Casimir bounds for spins 2 on a polyhedron of 14 triangles and 3 quadrilaterals

All 12 sites have spin s = 2. H = Σ J Sᵢ·Sⱼ over 27 bonds:
J = 1 on the path 1–2–…–12, 1–3, 1–10, 2–4, 2–10, 2–11, 3–7, 3–9, 4–6, 4–7, 5–11, 6–11, 6–12, 7–9, 8–12, 9–12, 10–12
Bound E₀, the lowest of its 2.4×10⁸ energies, by splitting H into solvable pieces.

Bounds are rounded outwards (lower ones down, upper ones up). Gaps, the slack and its shares come from the printed numbers.

If H is a sum of pieces, E₀ is at least the sum of their lowest eigenvalues. S(A) sums the spins on the sites A, so S(A)² = Σ s(s+1) + 2Σ Sᵢ·Sⱼ. Two such spins of sizes a and b, coupled to c (written a ⊗ b → c), have S(A)·S(B) = [c(c+1) − a(a+1) − b(b+1)]/2. Images are under the 6 symmetries generated by (3 10)(4 11)(7 12) and (1 5 8)(2 6 9)(3 4 7)(10 11 12).

Minimizing each bond, E₀ ≥ −27×2×(2 + 1) = −162. That would need S₂·S(1,3,4,10,11) = −5×6 = −30, below its minimum −22.

A star is a site with some of its neighbours. A linear program shares the couplings among stars:
  0.5 S₂·S(1,3,4,10,11) ≥ −0.5×2×(10 + 1) = −11; likewise S₆·S(4,5,7,11,12) and S₉·S(3,7,8,10,12)
  0.5 S₃·S(1,2,4,7,9) ≥ −0.5×2×(10 + 1) = −11 [6 images]
  0.5 S₁·S(2,3,10) ≥ −0.5×2×(6 + 1) = −7; likewise S₅·S(4,6,11) and S₈·S(7,9,12)
Pairs in several pieces get their full J: 2×0.5 = 1 on 1–2, 1–3, 2–3, 2–4, 3–4 (and pairs equivalent by symmetry). So E₀ ≥ −3×11 − 6×11 − 3×7 = −120. No weights do better: ⟨Sᵢ·Sⱼ⟩ = −6 on 1–2; −4 on 1–3, 2–3, 2–4; −5 on 3–4 (and images) obeys all such inequalities at this energy. But it makes S(3,4,7)² = 18 + 2×(−3×5) = −12, below its minimum 0.

Adding triangles:
  0.25 S(1,2,3)² ≥ 0; likewise S(1,2,10)², S(4,5,6)², S(5,6,11)², S(7,8,9)² and S(8,9,12)²
  0.25 S(2,3,4)² ≥ 0; likewise S(2,10,11)², S(3,7,9)², S(4,6,7)², S(6,11,12)² and S(9,10,12)²
  0.5 S₃·S(1,9) ≥ −0.5×2×(4 + 1) = −5; likewise S₄·S(2,5), S₇·S(6,8), S₁₀·S(1,9), S₁₁·S(2,5) and S₁₂·S(6,8)
  0.25 S(3,4,7)² ≥ 0; likewise S(10,11,12)²
Pairs in several pieces get their full J: 2×0.5 = 1 on 1–2, 1–3, 2–3, 2–4, 3–4 (and pairs equivalent by symmetry). Subtract the squares' s(s+1) terms, 10.5×6 = 63. So E₀ ≥ −6×5 − 63 = −93. Bicliques such as S(3,10)·S(1,2,9) gain nothing.

S(A)², S(B)² and S(A)·S(B) commute, so mixed pieces are solvable too, bonded or not:
  −0.106 S(1,2,4)·S(9,11,12) + 0.064 S(1,2,4)² + 0.03 S(9,11,12)² is least at 4 ⊗ 6 → 10: −0.106×24 + 0.064×20 + 0.03×42 = −0.004 [6 images]
  0.272 S₂·S(1,3,4,10,11) + 0.053 S(1,3,4,10,11)² is least at 2 ⊗ 5 → 3: 0.272×(−12) + 0.053×30 = −1.674 [3 images]
  0.364 S₃·S(1,2,4,7,9) + 0.053 S(1,2,4,7,9)² is least at 2 ⊗ 6 → 4: 0.364×(−14) + 0.053×42 = −2.87 [6 images]
  0.494 S₁·S(2,3,10) + 0.099 S(2,3,10)² is least at 2 ⊗ 4 → 2: 0.494×(−10) + 0.099×20 = −2.96 [3 images]
  −0.234 S₁·S(2,4,11) + 0.117 S(2,4,11)² is least at 2 ⊗ 2 → 4: −0.234×4 + 0.117×6 = −0.234 [3 images]
  0.036 S₁·S₃ ≥ −0.036×2×(2 + 1) = −0.216; likewise S₁·S₁₀, S₄·S₅, S₅·S₁₁, S₇·S₈ and S₈·S₁₂
  0.002 S₂·S₄ ≥ −0.002×2×(2 + 1) = −0.012; likewise S₂·S₁₁, S₃·S₉, S₆·S₇, S₆·S₁₂ and S₉·S₁₀
  −0.06 S₂·S₇ ≥ −0.06×2×2 = −0.24; likewise S₂·S₁₂, S₃·S₆, S₄·S₉, S₆·S₁₀ and S₉·S₁₁
  −0.432 S₃·S₁₀ ≥ −0.432×2×2 = −1.728; likewise S₄·S₁₁ and S₇·S₁₂
Pairs in several pieces get their full J: 0.494 + 0.272 + 2×0.128 + 2×0.106 − 0.234 = 1 on 1–2; 0.494 + 0.364 + 0.106 + 0.036 = 1 on 1–3; 0.128 + 2×0.106 − 0.106 − 0.234 = 0 on 1–4; 0.106 − 0.106 = 0 on 1–7, 3–11; 2×0.106 − 2×0.106 = 0 on 1–9, 2–6; 0.364 + 0.272 + 0.198 + 0.106 + 0.06 = 1 on 2–3; 0.364 + 0.272 + 0.234 + 0.128 + 0.106 + 0.002 − 0.106 = 1 on 2–4; 2×0.106 + 0.06 − 0.06 − 2×0.106 = 0 on 2–7; 2×0.364 + 2×0.106 + 0.06 = 1 on 3–4; 0.234 + 0.198 + 2×0.106 − 2×0.106 − 0.432 = 0 on 3–10 (and pairs equivalent by symmetry). Subtract the squares' s(s+1) terms, 6.021×6 = 36.126. So E₀ ≥ −6×0.004 − 3×1.674 − 6×2.87 − 3×2.96 − 3×0.234 − 6×0.216 − 6×0.012 − 6×0.24 − 3×1.728 − 36.126 = −75.966.

Any state's mean energy bounds E₀ from above. A collinear state with 2, 3, 5, 6, 8, 10 down frustrates 2–3, 2–10, 4–7, 5–6, 7–9, 9–12, 11–12 and gives −20×4 + 7×4 = −52. In a coupled state Sᵢ acts as gᵢS(A) (projection theorem), with g = 1 at first. Joining A to B adds the energy K times the product S(A)·S(B), where K = Σ J gᵢgⱼ over the bonds between them:
  Align S(2,5) to 4: g = 1/2.
  Align S(3,8,10) to 6: g = 1/3.
  Align S(4,11) to 4: g = 1/2.
  Align S(7,12) to 4: g = 1/2.
  S(2,5) with S(4,11), 4 ⊗ 4 → 1: product (2 − 20 − 20)/2 = −19, K = 4×1×(1/2)×(1/2) = 1, energy −19; g scales by 1/2 and 1/2.
  S(2,4,5,11) with S(7,12), 1 ⊗ 4 → 5: product (30 − 2 − 20)/2 = 4, K = 2×1×(1/4)×(1/2) = 0.25, energy 1; g scales by (2 + 4)/30 = 1/5 and 4/5.
  S₁ with S(3,8,10), 2 ⊗ 6 → 4: product (20 − 6 − 42)/2 = −14, K = 2×1×(1/3) = 2/3, energy −28/3; g scales by (6 − 14)/20 = −2/5 and 7/5.
  S(1,3,8,10) with S₉, 4 ⊗ 2 → 3: product (12 − 20 − 6)/2 = −7, K = 3×1×(7/15) = 1.4, energy −9.8; g scales by (20 − 7)/12 = 13/12 and −1/12.
  S(1,3,8,9,10) with S₆, 3 ⊗ 2 → 5: product (30 − 12 − 6)/2 = 6, K = 0, energy 0; g scales by (12 + 6)/30 = 3/5 and 2/5.
  S(1,3,6,8,9,10) with S(2,4,5,7,11,12), 5 ⊗ 5 → 0: product (0 − 30 − 30)/2 = −30, K = 1×(−13/50)×(1/20) + 4×1×(1/20)×(91/300) + 4×1×(91/300)×(2/5) + 3×1×(1/20)×(2/5) + 2×1×(2/5)×(2/5) + 2×1×(−1/20)×(2/5) = 0.873, energy −26.19.
So E₀ ≤ −19 + 1 − 28/3 − 9.8 − 26.19 < −63.323, with S = 0.

method | certified E₀ | relative gap to −69.843
27 bonds | ≥ −162.000 | 132%
+ 246 stars | ≥ −120.000 | 72%
+ 14 triangles | ≥ −93.000 | 33%
+ 24 bicliques | ≥ −93.000 | 33%
42 pieces as above | ≥ −75.966 | 8.8%
best mixed pieces found on pairs, ≤ 6 connected sites, stars or bicliques (0.2 s) | ≥ −75.160 | 7.6%
SDP, ⟨O†O⟩ ≥ 0 for O linear in the spins (14 moments, <0.1 s) | ≥ −89.474 | 28%
SDP, O quadratic (415 moments, 0.4 s) | ≥ −70.876 | 1.5%
collinear | ≤ −52.000 | 26%
coupled | ≤ −63.323 | 9.3%
matrix-product state (80 multiplets kept, S = 0, 2 s) | ≤ −69.843 | 0

Uncertified ⟨Sᵢ·Sⱼ⟩, averaged over images, in the matrix-product state (coupled state in brackets): −2.03 (−1.16) on 1–2, −4.22 (−4.35) on 1–3, −0.24 (−0.15) on 2–3, −4.00 (−4.27) on 2–4, −2.16 (−1.20) on 3–4. The last split's slack, −69.843 + 75.966 = 6.123, divides among its pieces by how far their means in that state (from unrounded correlations) exceed their minima:
piece | mean | minimum | share with images
−0.106 S(1,2,4)·S(9,11,12) + 0.064 S(1,2,4)² + 0.03 S(9,11,12)² | 0.317 | −0.004 | 31%
−0.234 S₁·S(2,4,11) + 0.117 S(2,4,11)² | 0.15 | −0.234 | 19%
0.364 S₃·S(1,2,4,7,9) + 0.053 S(1,2,4,7,9)² | −2.71 | −2.87 | 16%
0.494 S₁·S(2,3,10) + 0.099 S(2,3,10)² | −2.72 | −2.96 | 12%
0.272 S₂·S(1,3,4,10,11) + 0.053 S(1,3,4,10,11)² | −1.52 | −1.674 | 8%
0.036 S₁·S₃ | −0.152 | −0.216 | 6%
−0.06 S₂·S₇ | −0.184 | −0.24 | 5%
−0.432 S₃·S₁₀ | −1.672 | −1.728 | 3%
0.002 S₂·S₄ | −0.008 | −0.012 | <0.5%